The anatomy of a DQG certificate for the peroxynitrite ion (OONO⁻) with O1–O2 at 2.7 Å, (10e, 9o)

The model geometry is planar Cs, with these bond lengths in Å: O1–O2 1.35; N–O2 1.33; N–O3 1.21. Angles: O1–O2–N 118°, O3–N–O2 116°. Dihedral: O1–O2–N–O3 0°. From there O1–O2 is set to 2.7 Å, the pieces moving rigidly. H is the Coulomb Hamiltonian of 10 electrons in the 9 natural orbitals of a ¹A′ CASSCF/cc-pVDZ solution, with 11 inner orbitals (10 a′, 1 a″) kept full. This finite model is defined by its integrals in double precision, and its lower bounds say nothing about the continuum.

Orbitals (Cs labels; main atomic weights; outer means beyond the valence shells):
1 (a′): mixed; O2 2p 40%, O3 2p 27%, N 2p 26%
2 (a″): π(N–O); N 2p 46%, O2 2p 28%
3 (a′): mixed; O2 2p 49%, O3 2p 27%
4 (a′): σ(N–O2); O2 2p 54%, N 2p 38%
5 (a″): nonbonding π; O2 2p 53%, O3 2p 46%
6 (a″): π*(N–O); N 2p 51%, O3 2p 26%
7 (a′): σ*(N–O2); N 2p 32%, O2 2p 31%, N 2s 19%
8 (a′): σ*(N–O3); N 2p 33%, O3 2p 15%, O1 2p 13%, non-valence 22%
9 (a′): partly outer

The determinant Φ with occupations |222220000⟩ lies at −278.7434 hartree. E is H's lowest singlet eigenvalue, in millihartree (mEh) from there, and −E will be called the correlation energy. Which spin and symmetry blocks of the D, Q and G conditions carry the lower bound, and which squares hold its slack?

Energy bounds are rounded outwards (lower ones down, upper ones up). The gaps and percentages that follow come from the printed numbers, except the channels' shares in Φ and Ψ, which are rounded to add up to 100%.

⟨H⟩ is linear in the one- and two-electron density matrices (the moments), so its minimum under conditions that every state obeys is a lower bound, here certified in interval arithmetic. The minimizing moments are called the optimum. With annihilators a, occupations n = a†a and their total N, ⟨B†B⟩ ≥ 0 for any linear combination B of monomials aa (D), a†a† (Q) or a†a (G). For aaa (T1) or a†aa (T2), the three-electron terms cancel in ⟨B†B + BB†⟩ ≥ 0. T2′ is ⟨B†B + CC†⟩ ≥ 0, where C is of type a†aa and B adds single annihilators to it. The moments are spin-invariant, and obey the sum rules ⟨X(N − 10)⟩ = ⟨XS_z⟩ = 0 for X = 1 or a†a. So the 10 electrons form 15 singlet and 30 triplet pairs, and the 8 holes 10 and 18. The singlet operators are P(p,q) = (a_p↑a_q↓ + a_q↑a_p↓)/√2, P(p,p) = a_p↑a_p↓ and C(p,q) = (a†_p↑a_q↑ + a†_p↓a_q↓)/√2, and the triplets are represented by R(p,q) = a_p↑a_q↑ and M(p,q) = a†_p↑a_q↓. Each condition thus splits into a singlet and a triplet channel, which are matrices with a row for each operator.

Full CI (2,688 ¹A′ functions) gives a state Ψ with the leading weights |222220000⟩ 0.914, |222202000⟩ 0.018, |222111100⟩ 0.0071, |221211010⟩ 0.0067, |222020200⟩ 0.0062, |202222000⟩ 0.0059 and occupations 1.978, 1.971, 1.970, 1.960, 1.941, 0.088, 0.042, 0.031, 0.020. Ψ proves E ≤ −178.536 and is numerically exact, so a lower bound's gap to that is its own slack. DQG gives E ≥ −194.38 in 0.6 s, a gap of 15.844 mEh, or 8.9% of the correlation energy.

The multipliers found write H − L = Σ w B†B, with L the bound and w ≥ 0 in mEh, up to the sum rules and the spin average. So in Φ the squares add up to −L = 194.38 mEh. These are the largest, with the leading terms of each normalized B (all such details are uncertified).
block | terms of B that annihilate Φ | its other terms | w | ⟨B†B⟩ in Φ | product
G singlet A′ | 0.42 C(4,7) − 0.32 C(1,3) − 0.31 C(3,8) + … | −0.14 C(4,4) + 0.12 C(6,5) + 0.08 C(7,4) − 0.07 C(8,3) + 0.06 C(1,1) + … | 2256 | 0.030 | 67.7
G singlet A′ | 0.43 C(1,8) + 0.40 C(3,9) − 0.36 C(2,6) + … | −0.14 C(6,2) − 0.09 C(2,2) − 0.09 C(7,4) − 0.08 C(4,4) + 0.07 C(5,5) + … | 1518 | 0.041 | 62.2
G singlet A′ | 0.45 C(1,9) + 0.43 C(3,9) + 0.43 C(3,8) + … | −0.07 C(6,5) + 0.06 C(4,4) − 0.05 C(5,5) + 0.05 C(9,1) + 0.05 C(8,3) + … | 730 | 0.014 | 10.2
Q singlet A′ | 0.58 P†(5,5) + 0.52 P†(2,2) + 0.31 P†(1,1) + … | 0.15 P†(6,6) + 0.06 P†(7,7) + 0.05 P†(8,8) + 0.04 P†(9,9) + … | 304 | 0.031 | 9.42
That is 77% of the sum.

In Ψ they add up to the gap, and the bound would be exact if every B annihilated Ψ. These are the largest there.
block | terms of B that annihilate Φ | its other terms | w | ⟨B†B⟩ in Ψ | product
G singlet A′ | 0.42 C(4,7) − 0.32 C(1,3) − 0.31 C(3,8) + … | −0.14 C(4,4) + 0.12 C(6,5) + 0.08 C(7,4) − 0.07 C(8,3) + 0.06 C(1,1) + … | 2256 | 0.00083 | 1.87
G singlet A′ | 0.43 C(1,8) + 0.40 C(3,9) − 0.36 C(2,6) + … | −0.14 C(6,2) − 0.09 C(2,2) − 0.09 C(7,4) − 0.08 C(4,4) + 0.07 C(5,5) + … | 1518 | 0.00073 | 1.11
G singlet A′ | 0.45 C(1,9) + 0.43 C(3,9) + 0.43 C(3,8) + … | −0.07 C(6,5) + 0.06 C(4,4) − 0.05 C(5,5) + 0.05 C(9,1) + 0.05 C(8,3) + … | 730 | 0.0014 | 1.02
G singlet A′ | 0.47 C(7,8) + 0.34 C(1,4) − 0.31 C(7,7) + … | −0.33 C(4,4) + 0.27 C(3,3) + 0.19 C(1,1) − 0.10 C(2,2) − 0.05 C(6,5) + … | 404 | 0.0020 | 0.808
That is 30% of the sum.

Each channel's share of those two sums, over all its squares before rounding, and the bound without it:
channel | rows | in Φ | in Ψ | E ≥ without it | factor on the gap
D singlet | 45 | 4% | 5% | −198.09 | ×1.23
D triplet | 36 | < 1% | < 1% | −194.51 | ×1.01
Q singlet | 45 | 9% | 8% | −204.6 | ×1.65
Q triplet | 36 | < 1% | 7% | −199.3 | ×1.31
G singlet | 81 | 77% | 61% | −1200 | ×64.5
G triplet | 81 | 10% | 19% | −209.8 | ×1.97

Without the G singlet, the optimum violates G, for example on orbitals 4 [σ(N–O2)], 7 [σ*(N–O2)], 8 [σ*(N–O3)] and 9 [partly outer]. Take B₁ = a†₄↑a₇↑, B₂ = a†₉↓a₈↓ and B₃ = a†₈↑a₉↑.
rounded mean of | Ψ | optimum
B₁†B₁ = (1−n₄↑)n₇↑ = n₇↑ − n₄↑n₇↑ | 0.017 | 0.185
B₂†B₂ = n₈↓(1−n₉↓) = n₈↓ − n₈↓n₉↓ | 0.015 | 0.155
B₃†B₃ = (1−n₈↑)n₉↑ = n₉↑ − n₈↑n₉↑ | 0.010 | 0.110
B₁†B₂ = a†₇↑a₄↑a†₉↓a₈↓ = a†₇↑a†₉↓a₈↓a₄↑ | 0.000 | 0.133
B₁†B₃ = a†₇↑a₄↑a†₈↑a₉↑ = a†₇↑a†₈↑a₉↑a₄↑ | 0.000 | 0.129
B₂†B₃ = a†₈↓a₉↓a†₈↑a₉↑ = a†₈↑a†₈↓a₉↓a₉↑ | 0.003 | −0.142
For B = B₁ − B₂ − B₃, the last column gives ⟨B†B⟩ = 0.185 + 0.155 + 0.110 − 2×0.133 − 2×0.129 − 2×0.142 = −0.358, against 0.048 in Ψ.

Without the G triplet, the optimum violates G, for example on orbitals 4 [σ(N–O2)] and 7 [σ*(N–O2)]. Take B₁ = a†₄↑a₄↓ and B₂ = a†₇↑a₇↓.
rounded mean of | Ψ | optimum
B₁†B₁ = (1−n₄↑)n₄↓ = n₄↓ − n₄↑n₄↓ | 0.0111 | 0.0063
B₂†B₂ = (1−n₇↑)n₇↓ = n₇↓ − n₇↑n₇↓ | 0.0120 | 0.0045
B₁†B₂ = a†₄↓a₄↑a†₇↑a₇↓ = a†₄↓a†₇↑a₇↓a₄↑ | −0.0082 | −0.0088
In the last column the cross term's size exceeds the Cauchy–Schwarz limit √(0.0063×0.0045) = 0.0053. For B = B₁ + B₂, ⟨B†B⟩ = 0.0063 + 0.0045 − 2×0.0088 = −0.0068, against 0.0067 in Ψ.

Without the Q singlet, the optimum violates Q, for example on orbitals 2 [π(N–O)], 5 [nonbonding π] and 6 [π*(N–O)]. Take B₁ = a†₆↑a†₆↓, B₂ = a†₅↑a†₅↓ and B₃ = a†₂↑a†₂↓.
rounded mean of | Ψ | optimum
B₁†B₁ = (1−n₆↑)(1−n₆↓) = 1 − n₆↑ − n₆↓ + n₆↑n₆↓ | 0.940 | 0.922
B₂†B₂ = (1−n₅↑)(1−n₅↓) = 1 − n₅↑ − n₅↓ + n₅↑n₅↓ | 0.020 | 0.026
B₃†B₃ = (1−n₂↑)(1−n₂↓) = 1 − n₂↑ − n₂↓ + n₂↑n₂↓ | 0.007 | 0.010
B₁†B₂ = a₆↓a₆↑a†₅↑a†₅↓ = a†₅↑a†₅↓a₆↓a₆↑ | −0.132 | −0.170
B₁†B₃ = a₆↓a₆↑a†₂↑a†₂↓ = a†₂↑a†₂↓a₆↓a₆↑ | −0.076 | −0.118
B₂†B₃ = a₅↓a₅↑a†₂↑a†₂↓ = a†₂↑a†₂↓a₅↓a₅↑ | 0.011 | −0.022
For B = B₁ + 2B₂ + 2B₃, the last column gives ⟨B†B⟩ = 0.922 + 4×0.026 + 4×0.010 − 4×0.170 − 4×0.118 − 8×0.022 = −0.262, against 0.304 in Ψ.

Without the Q triplet, the optimum violates Q, for example on orbitals 2 [π(N–O)] and 6 [π*(N–O)]. For B = a†₂↑a†₆↑, B†B = (1−n₂↑)(1−n₆↑) = 1 − n₂↑ − n₆↑ + n₂↑n₆↑ has the mean 0.001 in Ψ, but −0.003 in that optimum.

Without the D singlet, the optimum violates D, for example on orbitals 4 [σ(N–O2)], 7 [σ*(N–O2)] and 8 [σ*(N–O3)]. Take B₁ = a₄↓a₄↑, B₂ = a₇↓a₇↑ and B₃ = a₈↓a₈↑.
rounded mean of | Ψ | optimum
B₁†B₁ = n₄↑n₄↓ | 0.9688 | 0.9701
B₂†B₂ = n₇↑n₇↓ | 0.0091 | 0.0098
B₃†B₃ = n₈↑n₈↓ | 0.0039 | 0.0060
B₁†B₂ = a†₄↑a†₄↓a₇↓a₇↑ | −0.0810 | −0.0943
B₁†B₃ = a†₄↑a†₄↓a₈↓a₈↑ | −0.0163 | −0.0486
B₂†B₃ = a†₇↑a†₇↓a₈↓a₈↑ | 0.0022 | −0.0020
For B = B₁ + 6B₂ + 5B₃, the last column gives ⟨B†B⟩ = 0.9701 + 36×0.0098 + 25×0.0060 − 12×0.0943 − 10×0.0486 − 60×0.0020 = −0.2647, against 0.3909 in Ψ.

Dropping a single symmetry block of G gives these lower bounds, and factors on the gap.
symmetry | rows | singlet | triplet
A′ | 45 | −1195 (×64.2) | −209.8 (×1.97)
A″ | 36 | −200.2 (×1.37) | −194.85 (×1.03)

Adding three-index channels to DQG, one at a time:
added | rows | E ≥ | gap closed | seconds
T1 doublet | 240 | −186.23 | 51% | 1.3
T1 quartet | 84 | −190.71 | 23% | 0.6
T2′ doublet | 738 | −179.645 | 93% | 9.8
T2′ quartet | 324 | −185.78 | 54% | 1.4
all four | 1386 | −179.644 | 93% | 12